Three bosons in a tilted quartic well, in one dimension

Three bosons (ħ = m = 1) move in the continuum on the whole line, in the potential v(x) = 0.1x⁴ − 0.2x² + 0.5x. They have the Gaussian repulsion w(r) = 4 exp(−4r²). E is the lowest level, and E′ the second level.

Bounds, including those on orbital energies and Onsager's cost, are rounded outwards (lower ones down, upper ones up). Tabulated gaps come from the printed numbers.

Cutting the line at ±5 with Neumann conditions can only lower E, and v ≥ 55.000 outside. With one, two or three particles out there, their repulsion dropped and the rest bounded as below, the energy is at least 0.557 + 55.000 = 55.557, −0.106 + 2 × 55.000 = 109.894 or 3 × 55.000 = 165.000. So a lower bound for |x| < 5 holds on the whole line, up to 55.557.

Inside the cuts, orbitals 1 to 3 have energies of at least −0.106, 0.785, 1.711. Dropping w gives E ≥ −3 × 0.106 = −0.318.

Onsager: w is positive definite, so the three particles with countercharges 0.7, 0.7 and 0.5 at −1.75, −0.5 and 0.75 have energy ≥ 0, self-terms included. In place of their repulsion, v gains 0.7w(|x + 1.75|) + 0.7w(|x + 0.5|) + 0.5w(|x − 0.75|), at a cost of ½(3 + 0.7² + 0.7² + 0.5²)w(0) + 0.84w(1.25) + 0.35w(2.5) ≤ 8.467. The new levels inside the cuts give E ≥ 3 × 1.719 − 8.467 = −3.310, worse than dropping w.

A preliminary trial state gives E ≤ 1.89. Bazley's inequality w ≥ P[P(w + c)⁻¹P]⁻¹P − c holds for any projection P and shift c > 0. If P keeps the orbital products with energy under the cutoff 1.89 + 3c, all others stay at or above 1.89, and a finite matrix gives the bound. Projected singly, the pairs in the orbitals (1,1,1), even or odd under exchange, would trade means for harmonic means:
pair | number | ⟨w⟩ | 1/⟨1/(w + 0.5)⟩ − 0.5
(1,1) even | 3 | 1.334 | 0.446
First order is about −0.318 + 3 × 1.334 ≈ 3.684. The cutoff 3.39 keeps nine states and gives 1.210. The best trial state's main configurations in the first eight orbitals have these uncertified weights.
orbitals | energy | in that matrix's lowest state | in the best trial state
(1,1,1) | −3 × 0.106 = −0.318 | 0.6089 | 0.4163
(1,1,2) | −2 × 0.106 + 0.785 = 0.573 | 0.2344 | 0.2611
(1,1,3) | −2 × 0.106 + 1.711 = 1.499 | 0.0886 | 0.1966
(1,2,2) | −0.106 + 2 × 0.785 = 1.464 | 0.0460 | 0.0527
(2,2,2) | 3 × 0.785 = 2.355 | 0.0056 | 0.0184
(1,2,3) | −0.106 + 0.785 + 1.711 = 2.390 | 0.0032 | 0.0114
(3,3,3) | 3 × 1.711 = 5.133 | left out | 0.0063
all others | – | 0.0133 | 0.0372

Rayleigh–Ritz with walls at ±5 gives upper bounds, and gaps are relative to w's effect, 2.19.
c | cutoff | Neumann states | lower | upper | gap | time
0.5 | 3.39 | 9 | 1.21 | 2.10 | 41% | 20 ms
1.5 | 6.39 | 23 | 1.69 | 1.96 | 12% | 20 ms
3 | 10.89 | 59 | 1.828 | 1.889 | 2.8% | 30 ms
7 | 22.89 | 250 | 1.8681 | 1.8712 | 0.14% | 50 ms
15 | 46.89 | 1072 | 1.870210 | 1.870230 | 0.00091% | 0.54 s
So 1.870210 ≤ E ≤ 1.870230. Even without w, the enclosures of the orbital energies would leave a gap of 7.2×10⁻⁶. The trial state has ⟨Σw⟩ ≈ 1.16 and largest natural occupations 2.508, 0.358, 0.104, 0.021.

The same method encloses the other states.
state | bound without w (inside the cuts) | main orbitals and weight | lower | upper | minus E
second level | 0.573 | (1,1,2), 22% | 2.836877 | 2.836905 | [0.966647, 0.966695]
third level | 1.464 | (1,2,2), 35% | 3.571871 | 3.571909 | [1.701641, 1.701699]

Other repulsions give:
w | E | E′ − E
0.4 exp(−4r²) | [0.05726, 0.05734] | [0.85365, 0.85380]
exp(−4r²) | [0.52683, 0.52711] | [0.82867, 0.82921]
2 exp(−4r²) | [1.11456, 1.11495] | [0.85552, 0.85644]
6 exp(−4r²) | [2.33728, 2.33749] | [1.05783, 1.05833]